# Squares built from the electrons' equations of motion: H₄⁻ as a straight chain with spacing 1.25 Å

H₄⁻, as a straight chain with spacing 1.25 Å. We keep all 5 electrons, in 4 atom-centred combinations of ROHF/cc-pVDZ orbitals of the doublet. They are 1 = s(H1), 2 = s(H2), 3 = s(H3), 4 = s(H4). Only the Coulomb integrals (pp|qq) are kept, and the mean field of the others is included in h.

H = Σ h_pq E_pq + ½ Σ (pq|rs) (E_pq E_rs − δ_qr E_ps), where E_pq = a†_p↑ a_q↑ + a†_p↓ a_q↓. It is defined by these rounded integrals, in units of 10 millihartree, with h_pq = h_qp and (pq|rs) = (qp|rs) = (rs|pq). Any others are zero.
h11 = −118, h22 = −144, h33 = −144, h44 = −118, h12 = −17, h13 = 6, h14 = −3, h23 = −21, h24 = 6, h34 = −17
(11|11) = 59, (11|22) = 35, (11|33) = 21, (11|44) = 14, (22|22) = 72, (22|33) = 39, (22|44) = 21, (33|33) = 72, (33|44) = 35, (44|44) = 59

Proved bounds are rounded outwards, and the gaps between them come from the printed numbers. Means, estimates and other approximate numbers below are rounded one at a time, so a list of them can miss its exact total in the last digit, and one that shows as zero may just be small. The bounds and gains that are used to compare choices come from unrounded coefficients, so a proof with rounded ones can differ from them. Choices that are combined are tuned again together, so their gains do not simply add.

The aim is to bound the lowest energy E of 5 electrons from below, with one pair of squares for each spin orbital. Write a1 = a_1↑, s1↓ = 2 a†_1↓ a_1↓ − 1, z1 = E_11 − 1, T12 = E_12 + E_21 and |A|² = A†A. In these terms,
H = −359 − 18.5 z1 − 13 z2 − 13 z3 − 18.5 z4 − 17 T12 + 6 T13 − 3 T14 − 21 T23 + 6 T24 − 17 T34 + 29.5 z1² + 36 z2² + 36 z3² + 29.5 z4² + 35 z1 z2 + 21 z1 z3 + 14 z1 z4 + 39 z2 z3 + 21 z2 z4 + 35 z3 z4

## A trial state

For an upper bound use a Gutzwiller state ψ. Start from the determinant with these molecular orbitals, given as unnormalized combinations of orbitals 1 to 4:
two electrons in each of (20, 15, 4, −3) and (−3, 4, 15, 20)
one up electron in (20, −17, −17, 20)
Expand it in occupations of the original orbitals, and multiply each term by g_p for every doubly occupied p, with g = (0.6, 0.8, 0.8, 0.6).
Summing exactly over its determinants gives, after rounding,
⟨z⟩ ≈ (0.37, 0.13, 0.13, 0.37), with the variances (0.30, 0.41, 0.41, 0.30)
⟨T12⟩ ≈ 1.31, ⟨T13⟩ ≈ −0.42, ⟨T14⟩ ≈ −0.15, ⟨T23⟩ ≈ 1.13, ⟨T24⟩ ≈ −0.42, ⟨T34⟩ ≈ 1.31
and E ≤ −407.39.

## The squares

The commutator [a_p, H] is a sum of hops h_pq a_q, plus a_p times the potential of the other electrons. Take an operator of that form, with adjustable coefficients:
B_p = (φ_p + Δ_p s_p↓) a_p + Σ f_pq a_q, with φ_p = v_p + Σ Λ_pq z_q, and both sums over q ≠ p.
If B_p were exactly [a_p, H − μN], and removing an electron from p and adding one to it each cost a sharp energy w, measured from the chemical potential μ, then w a_p + B_p and w a_p† − B_p† would both annihilate the ground state. Scaling w and B_p together only changes the weight of their squares, so our w needn't be that energy. So let G_p be (|w a_p + B_p|² + |w a_p† − B_p†|²)/4w, plus the same with the spins exchanged. Its terms with six fermion operators cancel, and expanding gives
G_p = w/2 + ½ Σ f_pq (1 − Λ_pq/2w) T_pq + Δ_p (2 z_p² − 1) + (1 + Δ_p/w) φ_p z_p + (Σ f_pq² + Δ_p² + φ_p²)/2w ≥ 0.
We allow an f_pq only where h_pq isn't zero. Then f_pq + f_qp ≈ 2 h_pq would pay for a whole hop, though it is usually best to pay for only part. Each Δ_p takes 2 Δ_p z_p² out of the repulsion, and the constant is least when w² ≈ Σ f_pq² + Δ_p² + v_p². Whatever hopping is left over can still be bounded by filling levels, and whatever repulsion is left over can be dropped, so long as it stays positive.

## Using only each orbital's own repulsion

Begin with every Λ = 0. For charges that add up to zero, the repulsion is at least about 11.88 Σ z², so equal Δ could be at most about 5.9. Tuning all the coefficients numerically, and keeping the best of five attempts after rounding, gives
w1 = 9.9, B1 = (−6.4 + 6.3 s1↓) a1 − 6.6 a2 + 2 a3 + 0.8 a4
w2 = 14.2, B2 = (−2.1 + 5.7 s2↓) a2 − 9.5 a1 − 8.3 a3 + 2.9 a4
w3 = 14.2, B3 = (−2.1 + 5.7 s3↓) a3 + 2.9 a1 − 8.3 a2 − 9.5 a4
w4 = 9.9, B4 = (−6.4 + 6.3 s4↓) a4 + 0.8 a1 + 2 a2 − 6.6 a3

Expanded and rounded, without the terms that round to zero, these give
G1 ≈ 5.2 − 10.5 z1 − 3.3 T12 + T13 + 0.4 T14 + 12.6 z1²
G2 ≈ 8.6 − 2.9 z2 − 4.8 T12 − 4.2 T23 + 1.5 T24 + 11.4 z2²
G3 ≈ 8.6 − 2.9 z3 + 1.5 T13 − 4.2 T23 − 4.8 T34 + 11.4 z3²
G4 ≈ 5.2 − 10.5 z4 + 0.4 T14 + T24 − 3.3 T34 + 12.6 z4²

What the unrounded G leave is
H − Σ G ≈ −386.5 − 8 z1 − 10.1 z2 − 10.1 z3 − 8 z4 − 9 T12 + 3.6 T13 − 3.8 T14 − 12.7 T23 + 3.6 T24 − 9 T34 + 16.9 z1² + 24.6 z2² + 24.6 z3² + 16.9 z4² + 35 z1 z2 + 21 z1 z3 + 14 z1 z4 + 39 z2 z3 + 21 z2 z4 + 35 z3 z4
Exact elimination shows that its quadratic part W(z), before rounding, is nonnegative for charges that add up to zero, so we can drop the square W(z − m), with the tuned centre m = (0.39, 0.11, 0.11, 0.39), which has the same sum as z. With the unrounded coefficients, that leaves a constant of at least −476.18 and a matrix of terms in the E_pq whose eigenvalues, rounded down, are 5.08, 13.14, 16.67 and 41.61. Filling the lowest gives E ≥ −476.18 + 2·5.08 + 2·13.14 + 16.67 = −423.07.

The lower bound is at most 15.68 below the upper bound. Evaluating each nonnegative part in ψ shows where that slack lies.

| part | slack |
| --- | --- |
| G1 | 1.99 |
| G2 | 1.58 |
| G3 | 1.58 |
| G4 | 1.99 |
| the dropped square W(z − m) | 7.25 |
| the one-electron part, above its minimum | 1.29 |

## Adding the other orbitals' charges

The Δ are limited by the patterns of charges on which W nearly vanishes, and it is smallest on about (−0.7, 1.0, −1.0, 0.7). These squares make each charge fluctuate, but say nothing about how different charges are correlated, so the bound acts as if they fluctuated together in the cheapest way. A term Λ_pq lets G_p limit the covariance of z_p and z_q, so it should help most where the covariance that the bound assumes is furthest from that in ψ. The table has every pair. The last column is the gain from allowing that pair's two Λ (computed, allowing several squares for each orbital, and not proved).

| pair | covariance that the bound assumes | in ψ | gain |
| --- | --- | --- | --- |
| 1–2 | −0.21 | −0.20 | 1.45 |
| 1–3 | 0.21 | −0.05 | 2.42 |
| 1–4 | −0.15 | −0.05 | 1.66 |
| 2–3 | −0.30 | −0.16 | 1.98 |
| 2–4 | 0.21 | −0.05 | 2.42 |
| 3–4 | −0.21 | −0.20 | 1.45 |

A pair can help with others though not alone, so we start from all those in the table, and leave out each in turn, smallest gain first, if 90% of their combined gain remains. With several squares still allowed, all the pairs in the table would together gain about 3.39, and 2–3 and 2–4 alone give 3.22 of that. Tuning again as before, with just one G for each orbital, gives
w1 = 18.8, B1 = (−12.4 + 11.9 s1↓) a1 − 12.8 a2 + 3.8 a3 + 1.3 a4
w2 = 9.9, B2 = (4.6 + 2.7 s2↓ − 8.7 z3 − 12.1 z4) a2 − 6.7 a1 − 8.1 a3 + 3.2 a4
w3 = 18.4, B3 = (−2.6 + 8 s3↓ + 3.2 z2) a3 + 3.7 a1 − 9.5 a2 − 12.4 a4
w4 = 10.4, B4 = (−6.9 + 6.5 s4↓ − 1.3 z2) a4 + 0.7 a1 + 2.2 a2 − 7 a3

Expanded and rounded, without the terms that round to zero, these give
G1 ≈ 10.1 − 20.2 z1 − 6.4 T12 + 1.9 T13 + 0.7 T14 + 23.8 z1²
G2 ≈ 9.8 + 5.9 z2 − 4 z3 − 5.6 z4 − 3.4 T12 − 5.8 T23 + 2.6 T24 + 5.4 z2² + 3.8 z3² + 7.4 z4² − 11.1 z2 z3 − 15.4 z2 z4 + 10.6 z3 z4
G3 ≈ 10.1 − 0.5 z2 − 3.7 z3 + 1.9 T13 − 4.3 T23 − 6.2 T34 + 0.3 z2² + 16 z3² + 4.6 z2 z3
G4 ≈ 5.6 + 0.9 z2 − 11.2 z4 + 0.4 T14 + 1.2 T24 − 3.5 T34 + 0.1 z2² + 13 z4² − 2.1 z2 z4

What the unrounded G leave is
H − Σ G ≈ −394.7 + 1.7 z1 − 19.3 z2 − 5.2 z3 − 1.7 z4 − 7.3 T12 + 2.3 T13 − 4 T14 − 10.8 T23 + 2.3 T24 − 7.3 T34 + 5.7 z1² + 30.2 z2² + 16.2 z3² + 9.1 z4² + 35 z1 z2 + 21 z1 z3 + 14 z1 z4 + 45.5 z2 z3 + 38.5 z2 z4 + 24.4 z3 z4
Exact elimination shows that its quadratic part W(z), before rounding, is nonnegative for charges that add up to zero, so we can drop the square W(z − m), with the tuned centre m = (0.4, 0.1, 0.1, 0.4), which has the same sum as z. With the unrounded coefficients, that leaves a constant of at least −481.43 and a matrix of terms in the E_pq whose eigenvalues, rounded down, are 6.35, 15.76, 17.03 and 37.3. Filling the lowest gives E ≥ −481.43 + 2·6.35 + 2·15.76 + 17.03 = −420.18.

The lower bound is at most 12.79 below the upper bound. Evaluating each nonnegative part in ψ shows where that slack lies.

| part | slack |
| --- | --- |
| G1 | 3.78 |
| G2 | 3.04 |
| G3 | 2.10 |
| G4 | 2.19 |
| the dropped square W(z − m) | 0.65 |
| the one-electron part, above its minimum | 1.04 |
| rounding of the total and of the rows above | −0.01 |

## Result

So −420.18 ≤ E ≤ −407.39 is proved for this Hamiltonian. The window is 12.79 wide (about 128 millihartree). Diagonalizing in floating point gives E ≈ −407.78, which isn't part of the proof.

# The same method for the π electrons of cyclopropenone

Cyclopropenone (C₃H₂O, SMILES O=C1C=C1, with its heavy atoms numbered from the left). Bond lengths in Å: O–C2 1.19; C2–C3, C2–C4 1.43; C3–C4 1.35. We keep 4 electrons in 4 atom-centred combinations of RHF/6-31G* orbitals, and freeze the other 24. They are 1 = p(O), 2 = p(C2), 3 = p(C3), 4 = p(C4). Only the Coulomb integrals (pp|qq) are kept, and the mean field of the others is included in h.

H = Σ h_pq E_pq + ½ Σ (pq|rs) (E_pq E_rs − δ_qr E_ps), where E_pq = a†_p↑ a_q↑ + a†_p↓ a_q↓. It is defined by these rounded integrals, in units of 5 millihartree, with h_pq = h_qp and (pq|rs) = (qp|rs) = (rs|pq). Any others are zero.
h11 = −313, h22 = −285, h33 = −238, h44 = −238, h12 = −36, h13 = 6, h14 = 6, h23 = −24, h24 = −24, h34 = −26
(11|11) = 162, (11|22) = 77, (11|33) = 40, (11|44) = 40, (22|22) = 133, (22|33) = 64, (22|44) = 64, (33|33) = 125, (33|44) = 67, (44|44) = 125

The aim is to bound the lowest energy E of 4 electrons from below, with one pair of squares for each spin orbital. Write a1 = a_1↑, s1↓ = 2 a†_1↓ a_1↓ − 1, z1 = E_11 − 1, T12 = E_12 + E_21 and |A|² = A†A. In these terms,
H = −722 − 75 z1 − 13.5 z2 − 4.5 z3 − 4.5 z4 − 36 T12 + 6 T13 + 6 T14 − 24 T23 − 24 T24 − 26 T34 + 81 z1² + 66.5 z2² + 62.5 z3² + 62.5 z4² + 77 z1 z2 + 40 z1 z3 + 40 z1 z4 + 64 z2 z3 + 64 z2 z4 + 67 z3 z4

## A trial state

For an upper bound use a Gutzwiller state ψ. Start from the determinant with these molecular orbitals, given as unnormalized combinations of orbitals 1 to 4:
two electrons in each of (50, 18, −5, −5) and (−1, 29, 50, 50)
Expand it in occupations of the original orbitals, and multiply each term by g_p for every doubly occupied p, with g = (0.55, 0.85, 0.65, 0.65).
Summing exactly over its determinants gives, after rounding,
⟨z⟩ ≈ (0.49, −0.23, −0.13, −0.13), with the variances (0.30, 0.39, 0.34, 0.34)
⟨T12⟩ ≈ 1.52, ⟨T13⟩ ≈ −0.49, ⟨T14⟩ ≈ −0.49, ⟨T23⟩ ≈ 0.77, ⟨T24⟩ ≈ 0.77, ⟨T34⟩ ≈ 1.62
and E ≤ −831.77.

## Using only each orbital's own repulsion

Begin with every Λ = 0. For charges that add up to zero, the repulsion is at least about 27.67 Σ z², so equal Δ could be at most about 13.8. Tuning all the coefficients numerically, and keeping the best of five attempts after rounding, gives
w1 = 43.1, B1 = (−29.4 + 22.9 s1↓) a1 − 29.8 a2 + 9.6 a3 + 9.6 a4
w2 = 52.9, B2 = (11.7 + 10.9 s2↓) a2 − 36.5 a1 − 25 a3 − 25 a4
w3 = 31.9, B3 = (6.1 + 14.4 s3↓) a3 + 7.1 a1 − 15.1 a2 − 22.8 a4
w4 = 31.9, B4 = (6.1 + 14.4 s4↓) a4 + 7.1 a1 − 15.1 a2 − 22.8 a3

Expanded and rounded, without the terms that round to zero, these give
G1 ≈ 27.2 − 45 z1 − 14.9 T12 + 4.8 T13 + 4.8 T14 + 45.8 z1²
G2 ≈ 42.4 + 14.1 z2 − 18.3 T12 − 12.5 T23 − 12.5 T24 + 21.8 z2²
G3 ≈ 17.9 + 8.9 z3 + 3.6 T13 − 7.6 T23 − 11.4 T34 + 28.8 z3²
G4 ≈ 17.9 + 8.9 z4 + 3.6 T14 − 7.6 T24 − 11.4 T34 + 28.8 z4²

What the unrounded G leave is
H − Σ G ≈ −827.4 − 30 z1 − 27.6 z2 − 13.4 z3 − 13.4 z4 − 2.9 T12 − 2.4 T13 − 2.4 T14 − 4 T23 − 4 T24 − 3.2 T34 + 35.2 z1² + 44.7 z2² + 33.7 z3² + 33.7 z4² + 77 z1 z2 + 40 z1 z3 + 40 z1 z4 + 64 z2 z3 + 64 z2 z4 + 67 z3 z4
Exact elimination shows that its quadratic part W(z), before rounding, is nonnegative for charges that add up to zero, so we can drop the square W(z − m), with the tuned centre m = (0.28, 0.04, −0.16, −0.16), which has the same sum as z. With the unrounded coefficients, that leaves a constant of at least −744.96 and a matrix of terms in the E_pq whose eigenvalues, rounded down, are −31, −18.27, −17.99 and −17.9. Filling the lowest gives E ≥ −744.96 − 2·31 − 2·18.27 = −843.5.

The lower bound is at most 11.73 below the upper bound.

| part | slack |
| --- | --- |
| G1 | 2.49 |
| G2 | 1.61 |
| G3 | 0.93 |
| G4 | 0.93 |
| the dropped square W(z − m) | 4.73 |
| the one-electron part, above its minimum | 1.05 |
| rounding of the total and of the rows above | −0.01 |

## Adding the other orbitals' charges

The Δ are limited by the patterns of charges on which W nearly vanishes, and it is smallest on about (−0.7, 1.0, −0.1, −0.1). The table has every pair. The last column is the gain from allowing that pair's two Λ (computed, allowing several squares for each orbital, and not proved).

| pair | covariance that the bound assumes | in ψ | gain |
| --- | --- | --- | --- |
| 1–2 | −0.27 | −0.24 | 3.15 |
| 1–3 | 0.04 | −0.03 | 0.03 |
| 1–4 | 0.04 | −0.03 | 0.03 |
| 2–3 | −0.06 | −0.07 | 0.02 |
| 2–4 | −0.06 | −0.07 | 0.02 |
| 3–4 | −0.25 | −0.23 | 2.48 |

A pair can help with others though not alone, so we start from all those in the table, and leave out each in turn, smallest gain first, if 90% of their combined gain remains. With several squares still allowed, all the pairs in the table would together gain about 3.27, and 1–2 alone gives 3.15 of that. Tuning again as before, with just one G for each orbital, gives
w1 = 61.5, B1 = (−40.3 + 36.9 s1↓ + 18.3 z2) a1 − 36.4 a2 + 12.1 a3 + 12.1 a4
w2 = 55.5, B2 = (10.4 + 16.6 s2↓ + 8.3 z1) a2 − 35.8 a1 − 25.1 a3 − 25.1 a4
w3 = 30.9, B3 = (5.7 + 14.4 s3↓) a3 + 6.1 a1 − 14 a2 − 22.5 a4
w4 = 30.9, B4 = (5.7 + 14.4 s4↓) a4 + 6.1 a1 − 14 a2 − 22.5 a3

Expanded and rounded, without the terms that round to zero, these give
G1 ≈ 31.3 − 64.5 z1 − 12 z2 − 15.5 T12 + 6.1 T13 + 6.1 T14 + 73.8 z1² + 2.7 z2² + 29.3 z1 z2
G2 ≈ 37.5 + 1.6 z1 + 13.5 z2 − 16.6 T12 − 12.6 T23 − 12.6 T24 + 0.6 z1² + 33.2 z2² + 10.8 z1 z2
G3 ≈ 16.9 + 8.4 z3 + 3.1 T13 − 7 T23 − 11.3 T34 + 28.8 z3²
G4 ≈ 16.9 + 8.4 z4 + 3.1 T14 − 7 T24 − 11.3 T34 + 28.8 z4²

What the unrounded G leave is
H − Σ G ≈ −824.6 − 12.1 z1 − 15 z2 − 12.9 z3 − 12.9 z4 − 3.9 T12 − 3.1 T13 − 3.1 T14 − 4.5 T23 − 4.5 T24 − 3.5 T34 + 6.6 z1² + 30.6 z2² + 33.7 z3² + 33.7 z4² + 36.9 z1 z2 + 40 z1 z3 + 40 z1 z4 + 64 z2 z3 + 64 z2 z4 + 67 z3 z4
Exact elimination shows that its quadratic part W(z), before rounding, is nonnegative for charges that add up to zero, so we can drop the square W(z − m), with the tuned centre m = (−0.09, 0.07, 0.01, 0.01), which has the same sum as z. With the unrounded coefficients, that leaves a constant of at least −780.66 and a matrix of terms in the E_pq whose eigenvalues, rounded down, are −22.54, −7.14, −7.14 and −7.13. Filling the lowest gives E ≥ −780.66 − 2·22.54 − 2·7.14 = −840.02.

The lower bound is at most 8.25 below the upper bound.

| part | slack |
| --- | --- |
| G1 | 3.69 |
| G2 | 1.71 |
| G3 | 0.90 |
| G4 | 0.90 |
| the dropped square W(z − m) | 0.26 |
| the one-electron part, above its minimum | 0.79 |

## Result

So −840.02 ≤ E ≤ −831.77 is proved for this Hamiltonian. The window is 8.25 wide (about 41 millihartree). Diagonalizing in floating point gives E ≈ −831.89, which isn't part of the proof.

# The same method for 5 electrons in 5 orbitals of the radical [CH]=C=NC

The radical C₃H₄N (SMILES [CH]=C=NC, with its heavy atoms numbered from the left). Bond lengths in Å: C1–C2 1.23; C2–N 1.26; C4–H8 1.09. We keep 5 electrons in 5 atom-centred combinations of ROHF/6-31G orbitals of the doublet, and freeze the other 24. They are 1 = sp(C4→H8), 2 = s(H8), 3 = pz(C1), 4 = pz(C2), 5 = p(N). Only the Coulomb integrals (pp|qq) are kept, and the mean field of the others is included in h. Off-diagonal elements of h that are smaller than 20 millihartree are dropped.

H = Σ h_pq E_pq + ½ Σ (pq|rs) (E_pq E_rs − δ_qr E_ps), where E_pq = a†_p↑ a_q↑ + a†_p↓ a_q↓. It is defined by these rounded integrals, in units of 10 millihartree, with h_pq = h_qp and (pq|rs) = (qp|rs) = (rs|pq). Any others are zero.
h11 = −168, h22 = −140, h33 = −115, h44 = −148, h55 = −167, h12 = −39, h15 = 10, h34 = −18, h35 = 4, h45 = −17
(11|11) = 79, (11|22) = 49, (11|33) = 14, (11|44) = 21, (11|55) = 32, (22|22) = 82, (22|33) = 12, (22|44) = 16, (22|55) = 24, (33|33) = 61, (33|44) = 35, (33|55) = 20, (44|44) = 65, (44|55) = 35, (55|55) = 71

The aim is to bound the lowest energy E of 5 electrons from below, with one pair of squares for each spin orbital. Write a1 = a_1↑, s1↓ = 2 a†_1↓ a_1↓ − 1, z1 = E_11 − 1, T12 = E_12 + E_21 and |A|² = A†A. In these terms,
H = −480 − 12.5 z1 + 2 z2 − 3.5 z3 − 8.5 z4 − 20.5 z5 − 39 T12 + 10 T15 − 18 T34 + 4 T35 − 17 T45 + 39.5 z1² + 41 z2² + 30.5 z3² + 32.5 z4² + 35.5 z5² + 49 z1 z2 + 14 z1 z3 + 21 z1 z4 + 32 z1 z5 + 12 z2 z3 + 16 z2 z4 + 24 z2 z5 + 35 z3 z4 + 20 z3 z5 + 35 z4 z5

## A trial state

For an upper bound use a Gutzwiller state ψ. Start from the determinant with these molecular orbitals, given as unnormalized combinations of orbitals 1 to 5:
two electrons in each of (20, 20, 2, 1, −4) and (1, 2, 16, 18, 20)
one up electron in (−1, −2, 10, 2, −10)
Expand it in occupations of the original orbitals, and multiply each term by g_p for every doubly occupied p, with g = (0.95, 0.7, 0.45, 1, 0.45).
Summing exactly over its determinants gives, after rounding,
⟨z⟩ ≈ (0.11, −0.12, −0.11, 0.05, 0.07), with the variances (0.40, 0.40, 0.24, 0.37, 0.21)
⟨T12⟩ ≈ 1.93, ⟨T15⟩ ≈ −0.23, ⟨T34⟩ ≈ 1.38, ⟨T35⟩ ≈ −0.03, ⟨T45⟩ ≈ 1.22
and E ≤ −579.60.

## Using only each orbital's own repulsion

Begin with every Λ = 0. For charges that add up to zero, the repulsion is at least about 12.25 Σ z², so equal Δ could be at most about 6.1. Tuning all the coefficients numerically, and keeping the best of five attempts after rounding, gives
w1 = 31.6, B1 = (−2.8 + 6.2 s1↓) a1 − 29.4 a2 + 9.3 a5
w2 = 27.6, B2 = (5.6 + 9.1 s2↓) a2 − 25.7 a1
w3 = 8.9, B3 = (1.9 + 6.2 s3↓) a3 − 6.3 a4 + 0.4 a5
w4 = 26.9, B4 = (−0.6 + 5.6 s4↓) a4 − 19.1 a3 − 18.2 a5
w5 = 10.9, B5 = (−3.4 + 7.2 s5↓) a5 + 3.2 a1 + 0.5 a3 − 7.4 a4

Expanded and rounded, without the terms that round to zero, these give
G1 ≈ 25.4 − 3.3 z1 − 14.7 T12 + 4.7 T15 + 12.4 z1²
G2 ≈ 18.7 + 7.4 z2 − 12.9 T12 + 18.2 z2²
G3 ≈ 2.9 + 3.2 z3 − 3.2 T34 + 0.2 T35 + 12.4 z3²
G4 ≈ 21.4 − 0.7 z4 − 9.6 T34 − 9.1 T45 + 11.2 z4²
G5 ≈ 4.2 − 5.6 z5 + 1.6 T15 + 0.3 T35 − 3.7 T45 + 14.4 z5²

What the unrounded G leave is
H − Σ G ≈ −552.5 − 9.2 z1 − 5.4 z2 − 6.7 z3 − 7.8 z4 − 14.9 z5 − 11.5 T12 + 3.8 T15 − 5.3 T34 + 3.6 T35 − 4.2 T45 + 27.1 z1² + 22.8 z2² + 18.1 z3² + 21.3 z4² + 21.1 z5² + 49 z1 z2 + 14 z1 z3 + 21 z1 z4 + 32 z1 z5 + 12 z2 z3 + 16 z2 z4 + 24 z2 z5 + 35 z3 z4 + 20 z3 z5 + 35 z4 z5
Exact elimination shows that its quadratic part W(z), before rounding, is nonnegative for charges that add up to zero, so we can drop the square W(z − m), with the tuned centre m = (0.07, −0.15, −0.1, −0.01, 0.19), which has the same sum as z. With the unrounded coefficients, that leaves a constant of at least −514.86 and a matrix of terms in the E_pq whose eigenvalues, rounded down, are −19.58, −12.4, −12.22, 0.89 and 5.15. Filling the lowest gives E ≥ −514.86 − 2·19.58 − 2·12.4 − 12.22 = −591.04.

The lower bound is at most 11.44 below the upper bound.

| part | slack |
| --- | --- |
| G1 | 0.66 |
| G2 | 0.50 |
| G3 | 1.30 |
| G4 | 1.21 |
| G5 | 1.99 |
| the dropped square W(z − m) | 3.65 |
| the one-electron part, above its minimum | 2.12 |
| rounding of the total and of the rows above | 0.01 |

## Adding the other orbitals' charges

The Δ are limited by the patterns of charges on which W nearly vanishes, and it is smallest on about (1.0, −0.9, 0.0, 0.2, −0.3). The table has every pair. The last column is the gain from allowing that pair's two Λ (computed, allowing several squares for each orbital, and not proved).

| pair | covariance that the bound assumes | in ψ | gain |
| --- | --- | --- | --- |
| 1–2 | −0.35 | −0.39 | 0.36 |
| 1–3 | 0.00 | 0.00 | 0.00 |
| 1–4 | 0.09 | 0.00 | 0.02 |
| 1–5 | −0.14 | −0.01 | 0.14 |
| 2–3 | −0.04 | 0.00 | 0.01 |
| 2–4 | −0.01 | 0.00 | 0.00 |
| 2–5 | 0.08 | 0.00 | 0.07 |
| 3–4 | −0.24 | −0.20 | 1.02 |
| 3–5 | 0.13 | −0.04 | 0.81 |
| 4–5 | −0.24 | −0.16 | 0.77 |

A pair can help with others though not alone, so we start from all those in the table, and leave out each in turn, smallest gain first, if 90% of their combined gain remains. With several squares still allowed, all the pairs in the table would together gain about 2.50, and 1–2, 1–4, 3–4 and 3–5 alone give 2.31 of that. Tuning again as before, with just one G for each orbital, gives
w1 = 43, B1 = (−3.9 + 9.7 s1↓ + 1.4 z2 + 0.4 z4) a1 − 39.5 a2 + 11.5 a5
w2 = 35.9, B2 = (6.9 + 18.1 s2↓ + 19 z1) a2 − 24.6 a1
w3 = 5.4, B3 = (2 + 3.6 s3↓ − 1.9 z4 − 4.1 z5) a3 − 4.7 a4 + 0.5 a5
w4 = 30.2, B4 = (−0.3 + 7.9 s4↓ − 0.5 z1 + 1.8 z3) a4 − 20.9 a3 − 19.7 a5
w5 = 10, B5 = (−3.6 + 7 s5↓ − 3 z3) a5 + 2.7 a1 + 0.7 a3 − 6.5 a4

Expanded and rounded, without the terms that round to zero, these give
G1 ≈ 32.8 − 4.8 z1 − 0.1 z2 − 19.4 T12 + 5.8 T15 + 19.4 z1² + 1.7 z1 z2 + 0.5 z1 z4
G2 ≈ 13.5 + 3.7 z1 + 10.4 z2 − 9 T12 + 5 z1² + 36.2 z2² + 28.6 z1 z2
G3 ≈ 2.7 + 3.3 z3 − 0.7 z4 − 1.5 z5 − 2.8 T34 + 0.3 T35 + 7.2 z3² + 0.3 z4² + 1.6 z5² − 3.2 z3 z4 − 6.8 z3 z5 + 1.4 z4 z5
G4 ≈ 21.9 − 0.4 z4 − 10.1 T34 − 9.9 T45 + 0.1 z3² + 15.8 z4² − 0.6 z1 z4 + 2.3 z3 z4
G5 ≈ 3.6 + 1.1 z3 − 6.1 z5 + 1.4 T15 + 0.4 T35 − 3.3 T45 + 0.5 z3² + 14 z5² − 5.1 z3 z5

What the unrounded G leave is
H − Σ G ≈ −554.5 − 11.4 z1 − 8.3 z2 − 7.9 z3 − 7.4 z4 − 12.9 z5 − 10.5 T12 + 2.9 T15 − 5.1 T34 + 3.3 T35 − 3.9 T45 + 15.1 z1² + 4.8 z2² + 22.8 z3² + 16.4 z4² + 19.9 z5² + 18.7 z1 z2 + 14 z1 z3 + 21.1 z1 z4 + 32 z1 z5 + 12 z2 z3 + 16 z2 z4 + 24 z2 z5 + 35.9 z3 z4 + 31.9 z3 z5 + 33.6 z4 z5
Exact elimination shows that its quadratic part W(z), before rounding, is nonnegative for charges that add up to zero, so we can drop the square W(z − m), with the tuned centre m = (0.08, −0.15, −0.12, 0.02, 0.17), which has the same sum as z. With the unrounded coefficients, that leaves a constant of at least −517.61 and a matrix of terms in the E_pq whose eigenvalues, rounded down, are −17.82, −12.15, −12.08, 0.46 and 4.53. Filling the lowest gives E ≥ −517.61 − 2·17.82 − 2·12.15 − 12.08 = −589.63.

The lower bound is at most 10.03 below the upper bound.

| part | slack |
| --- | --- |
| G1 | 0.71 |
| G2 | 0.61 |
| G3 | 1.45 |
| G4 | 1.27 |
| G5 | 2.15 |
| the dropped square W(z − m) | 2.09 |
| the one-electron part, above its minimum | 1.74 |
| rounding of the total and of the rows above | 0.01 |

## Result

So −589.63 ≤ E ≤ −579.60 is proved for this Hamiltonian. The window is 10.03 wide (about 100 millihartree). Diagonalizing in floating point gives E ≈ −579.87, which isn't part of the proof.